Two qubits with XY exchange, and one mode with transverse coupling

With Pauli matrices X, Y, Z and an untruncated oscillator a, in units of a's quantum,
H = 0.25(X₁X₂ + Y₁Y₂) + a†a + 0.8(X₁ + X₂)(a + a†).
Bound the ground energy E from below, by sums of squares and by constraints on the ground state's moments.

Bounds are rounded outwards (lower ones down, upper ones up). Gaps and percentages come from the printed numbers, unless stated otherwise.

H is real and commutes with X₁X₂, Y₁Y₂(−1)^(a†a) and the relabelling (2 → 1, 1 → 2). A Ritz state with up to 20 quanta gives E ≤ −2.31839, which is S ≈ 1.82 below the uncoupled level at −0.500. Dropping the square A†A with A = 0.8(X₁ + X₂) + a leaves −1.28 − 1.03X₁X₂ + 0.25Y₁Y₂, so E ≥ −2.5600, a gap of 0.13 S.

Any other squares A†A may be dropped too, if what remains acts on the qubits alone. Letting A combine a, a† and qubit operators of the same symmetry gives −2.3863, closing 72% of that gap. Further terms in A, the best pair first, with the runners-up in brackets:
Y₁Y₂a and Y₁Y₂a†: −2.3403, 91% closed (in their place, the pair with Z₁Z₂a would reach about −2.3403 and that with X₁X₂a −2.3863).

Pruned and rounded, such a certificate is H = R + Σ Qᵢⱼvᵢ†vⱼ, with Q positive semidefinite and given by its lower triangle:
v = (X₁ + X₂, i(Y₁Z₂ + Z₁Y₂), a, a†),
Q = [0.642; 0.031, 0.01; 0.768, 0.018, 0.966; 0.032, 0.018, 0, 0.034].
Expanding reproduces H's terms with oscillators, here up to adjoints and relabelling:
X₁a: 0.768 + 0.032 = 0.8
a†a: 0.966 + 0.034 = 1
iY₁Z₂a: −0.018 + 0.018 = 0
What remains is R = −1.338 − 1.054X₁X₂ + 0.126Y₁Y₂ + 0.124Z₁Z₂, whose lowest eigenvalue gives E ≥ −2.394. This short version closes 69% of the first gap.

Allowing every A that is linear in the oscillator is the same as minimizing ⟨H⟩ over moments of degree 2 with all ⟨A†A⟩ ≥ 0, and gives −2.3403. An eigenstate also has ⟨[H, O]⟩ = 0, which that optimum violates. For example, with shares from unrounded bounds:
[H, X₁a] = −0.8 − 0.8X₁X₂ − X₁a − 0.5iZ₁Y₂a has the mean 0.059. Imposed alone, it closes 17% of what is left.
[H, iY₁Z₂a] = 0.8(Y₁Y₂ − Z₁Z₂) − 0.5X₂a − iY₁Z₂a + 1.6(Y₁Y₂a² + Y₁Y₂a†a − Z₁Z₂a² − Z₁Z₂a†a) has the mean −0.059. Imposed alone, it closes under 1% of what is left.
A ground state has ⟨O†[H, O]⟩ ≥ 0 as well, since O cannot lower its energy. One case limits the fourth moment:
O = a²: ⟨1.6(X₁a†²a + X₂a†²a) + 2a†²a²⟩ ≤ 0.

In the table O runs over the products whose commutator fits the degree, and ⟨Oᵢ†[H, Oⱼ]⟩ is a positive matrix.
constraints | moments | lower bound | gap/S | time
degree 2: squares | 13 | −2.3403 | 0.012 | 10 ms
and [H, O] | 13 | −2.3284 | 0.0055 | 20 ms
and O†[H, O] | 13 | −2.3284 | 0.0055 | 40 ms
degree 4: squares alone | 29 | −2.3403 | 0.012 | 30 ms
and O†[H, O] for O = a² | 29 | −2.3226 | 0.0023 | 20 ms
and [H, O] | 29 | −2.3206 | 0.0012 | 30 ms
and O†[H, O] | 29 | −2.3195 | 6.1e-4 | 60 ms
Squares of degree 4 alone gain nothing, as their quartic terms cannot cancel. The solver's residuals are bounded with the ground state's ‖aᵏψ‖ ≤ 1.6ᵏ, which follows from taking those powers for O. Maximizing ⟨H⟩ under the last row's constraints gives E ≤ −2.3167 with no trial state.

With ⟨H⟩ held below the Ritz bound, the sixth row encloses these moments of the equal mixture of ground states:
moment | first row's optimum (uncertified) | proved
⟨X₁X₂⟩ | 1.000 | [0.997, 1.000]
⟨Y₁Y₂⟩ | −0.145 | [−0.08, −0.06]
⟨X₁a⟩ | −1.581 | [−1.60, −1.57]
⟨a²⟩ | 2.530 | [2.52, 2.55]
⟨a†a⟩ | 2.507 | [2.49, 2.54]